How many s, p, d, f and g electrons does Au⁸⁺ have?

The gold ion Au⁸⁺ has 71 electrons and a fixed nucleus, with H = Σᵢ(−½∇ᵢ² − 79/rᵢ) + W (continuum, nonrelativistic, atomic units), where W sums 1/rᵢⱼ over 2485 pairs. Let n count the electrons with orbital angular momentum l. Bound ⟨n⟩ in an exact ground state, of energy E.

Bounds are rounded outwards (lower ones down, upper ones up). The gap and percentages come from the printed numbers.

The Hartree–Fock determinant [Xe] 4f¹⁴ 5d³ ⁴F gives E ≤ −17848. So for any number t, a lower bound L on H + tn gives, in the ground state, t⟨n⟩ ≥ L − E ≥ L + 17848. Smearing the 71 electrons to Gaussians of width s lowers their repulsion, and their difference from a screening charge (charges q shaped like exp(−r²/a²)) has a positive Coulomb energy. Dropping that square gives Onsager's inequality W ≥ Σᵢu(rᵢ) − D, with u(r) = maxₛ[Σq erf(r/√(a² + s²))/r − 1/(√(2π)s)] and D = ΣΣqq′/√(π(a² + a′²)). That leaves independent electrons, whose lowest levels we add up. At t = 0, (q, a) = (3.7, 0.027), (14.3, 0.098), (31.3, 0.3), (21.3, 0.74) gives D ≤ 6726.21 (the unrounded sum of self-energies near 202, 832, 1303, 245 and cross terms near 587, 434, 120, 1600, 460, 942). At a few radii, with one term for each Gaussian and the smeared electron's self-energy last, adding the terms as rounded:

r | best s | u(r) | screened charge 79 − ru
0.01 | 0.014 | 132 + 162 + 118 + 32 − 28 = 416 | 74.8
0.03 | 0.018 | 100 + 157 + 117 + 32 − 22 = 384 | 67.5
0.1 | 0.038 | 36.9 + 117.5 + 112.7 + 32.2 − 10.5 = 288.8 | 50.1
0.3 | 0.090 | 12.3 + 47.6 + 86.0 + 30.6 − 4.4 = 172.1 | 27.4
1 | 0.32 | 3.70 + 14.30 + 31.26 + 19.61 − 1.25 = 67.62 | 11.4
3 | 1.2 | 1.23 + 4.76 + 10.43 + 7.08 − 0.33 = 23.17 | 9.5

Lower bounds on the filled levels of −½∇² − 79/r + u are 1s² −2718.39, 2s² −462.92, 2p⁶ −446.99, 3s² −114.09, 3p⁶ −106.22, 3d¹⁰ −91.13, 4s² −29.13, 4p⁶ −25.64, 4d¹⁰ −19.10, 4f¹⁴ −10.21, 5s² −8.68, 5p⁶ −7.45, 5d³ −5.36, so E ≥ −11445.54 − 6726.21 ≥ −18172. That gap, 324 or 1.8% of the upper bound's size, gets divided by t, so t can't be small, while a large t distorts the atom.

The term tn shifts every level of one l by t, so t > 0 bounds the count from below and t < 0 from above. Each time the screening is refitted and the levels are refilled. An l that the determinant leaves empty is only lowered. The table has the best t tried from a round series, and, if that gives information, a smaller and a larger one.

l | t | L | count
s | 150 | −17295 | ≥ 3.6
s | 300 | −16695 | ≥ 3.8
s | 700 | −15554 | ≥ 3.2
s | −15 | −18403 | ≤ 37.0
s | −30 | −18770 | ≤ 30.8
s | −70 | −20224 | ≤ 34.0
p | 50 | −17417 | ≥ 8.6
p | 100 | −16817 | ≥ 10.3
p | 200 | −16139 | ≥ 8.5
p | −15 | −18608 | ≤ 50.7
p | −30 | −19202 | ≤ 45.2
p | −70 | −21206 | ≤ 48.0
d | 50 | −17478 | ≥ 7.4
d | 100 | −16982 | ≥ 8.6
d | 200 | −16889 | ≥ 4.7
d | −20 | −18849 | ≤ 50.1
d | −50 | −20251 | ≤ 48.1
d | −100 | −22900 | ≤ 50.6
f | 3000 | −18037 | ≥ −0.1 (no information)
f | −15 | −18501 | ≤ 43.6
f | −30 | −18961 | ≤ 37.1
f | −70 | −20630 | ≤ 39.8
g | −15 | −18281 | ≤ 28.9
g | −30 | −18624 | ≤ 25.9
g | −70 | −20149 | ≤ 32.9

With the s levels raised by 300, (q, a) = (3.4, 0.026), (13.9, 0.094), (30.9, 0.3), (22.5, 0.79) gives D ≤ 6485.95 and, per electron, the lower bounds 1s² −2425.58, 2p⁶ −453.32, 2s² −169.04, 3p⁶ −111.12, 3d¹⁰ −96.30, 4p⁶ −28.24, 4d¹⁰ −21.70, 4f¹⁴ −12.87, 5p⁶ −8.21, 5d⁹ −5.94, so H + tn ≥ −10208.22 − 6485.95 ≥ −16695. Compared with t = 0, the filling has 6 more in 5d, with 2 fewer in 3s, 2 fewer in 4s and 2 fewer in 5s. Hence the s count is ≥ (−16695 + 17848)/300 ≥ 3.8.

With the p levels lowered by 30, (q, a) = (4.3, 0.029), (17.6, 0.11), (27.8, 0.36), (19.9, 1.8) gives D ≤ 5525.65 and, per electron, the lower bounds 1s² −2739.14, 2p⁶ −499.03, 2s² −485.35, 3p⁶ −159.20, 3s² −137.07, 3d¹⁰ −114.23, 4p⁶ −73.93, 5p⁶ −48.03, 4s² −47.44, 6p⁶ −38.22, 4d¹⁰ −37.50, 7p⁶ −34.09, 8p⁶ −32.39, 9p −31.60, so H + tn ≥ −13676.24 − 5525.65 ≥ −19202. Compared with t = 0, the filling has 6 more in 6p, 6 more in 7p, 6 more in 8p and 1 more in 9p, with 14 fewer in 4f, 2 fewer in 5s and 3 fewer in 5d. Hence the p count is ≤ (−19202 + 17848)/(−30) ≤ 45.2.

With the f levels lowered by 30, (q, a) = (4.2, 0.028), (14.8, 0.11), (28.4, 0.29), (22.7, 1.1) gives D ≤ 6031.37 and, per electron, the lower bounds 1s² −2733.41, 2s² −477.61, 2p⁶ −462.05, 3s² −126.09, 3p⁶ −118.31, 3d¹⁰ −103.61, 4f¹⁴ −50.20, 4s² −39.20, 5f¹⁴ −36.53, 4p⁶ −35.70, 6f⁷ −32.90, so H + tn ≥ −12929.60 − 6031.37 ≥ −18961. Compared with t = 0, the filling has 14 more in 5f and 7 more in 6f, with 10 fewer in 4d, 2 fewer in 5s, 6 fewer in 5p and 3 fewer in 5d. Hence the f count is ≤ (−18961 + 17848)/(−30) ≤ 37.1.

Taking the best rows, and that each count lies between 0 and 71:

l | determinant | certified
s | 2 + 2 + 2 + 2 + 2 | 3.8 to 30.8
p | 6 + 6 + 6 + 6 | 10.3 to 45.2
d | 10 + 10 + 3 | 8.6 to 48.1
f | 14 | 0.0 to 37.1
g | 0 | 0.0 to 25.9

The lower bounds account for 22.7 of the 71 electrons, or 32%. The table shows a positive mean count for s, p and d, and leaves that open for f and g.